Zero-energy scattering off a soft barrier

In three dimensions H = −∇² + V (ħ²/2m = 1), with V = 100/r − 100 for r < 1 and V = 0 beyond. The regular zero-energy solution with ℓ = 2 has the radial part r²(1 − a/r⁵) outside. Enclose a.

Bounds are rounded outwards (lower ones down, upper ones up). Gaps and percentages come from the rounded numbers as printed.

Write that part as r²f. Then f + Kf = 1, where K takes each rⁿ in Vf to ((n + 7)/5 − rⁿ⁺²)/((n + 2)(n + 7)). K is positive for the product (f, g) = (1/5)∫Vfg r⁶dr, and a = (1, (1 + K)⁻¹1). The Born terms are mₖ = (1, Kᵏ1).

m₀ = (1, 1) = 10/3 − 20/7 = 10/21. As K ≥ 0, a ≤ 10/21 < 0.477.

K1 = 10 − 50r/3 + 50r²/7, so m₁ = (1, K1) = 100/3 − 1600/21 + 1250/21 − 1000/63 = 50/63. Schwinger's a ≥ 2(1, g) − (g, (1 + K)g) with constant g gives a ≥ m₀²/(m₀ + m₁) = (10/21)²/(80/63) = 5/28 > 0.178.

m₂ = (K1, K1) = 1000/3 − 26000/21 + 118750/63 − 830000/567 + 85000/147 − 50000/539 = 77750/43659. The same step on m₀ − a = (1, K(1 + K)⁻¹1) gives a ≤ m₀ − m₁²/(m₁ + m₂) = 10/21 − (50/63)²/(112400/43659) = 5465/23604 < 0.232.

So 0.178 ≤ a ≤ 0.232, a gap of 26% of a itself. Numerically (uncertified) a ≈ 0.2102. On the same scale the lower bound misses it by 15%, and the upper bounds 0.477 and 0.232 by 127% and 10%. The partial sums of the Born series Σ(−1)ᵏmₖ are 0.476, −0.317 and 1.46, and it diverges, since its terms have begun to grow.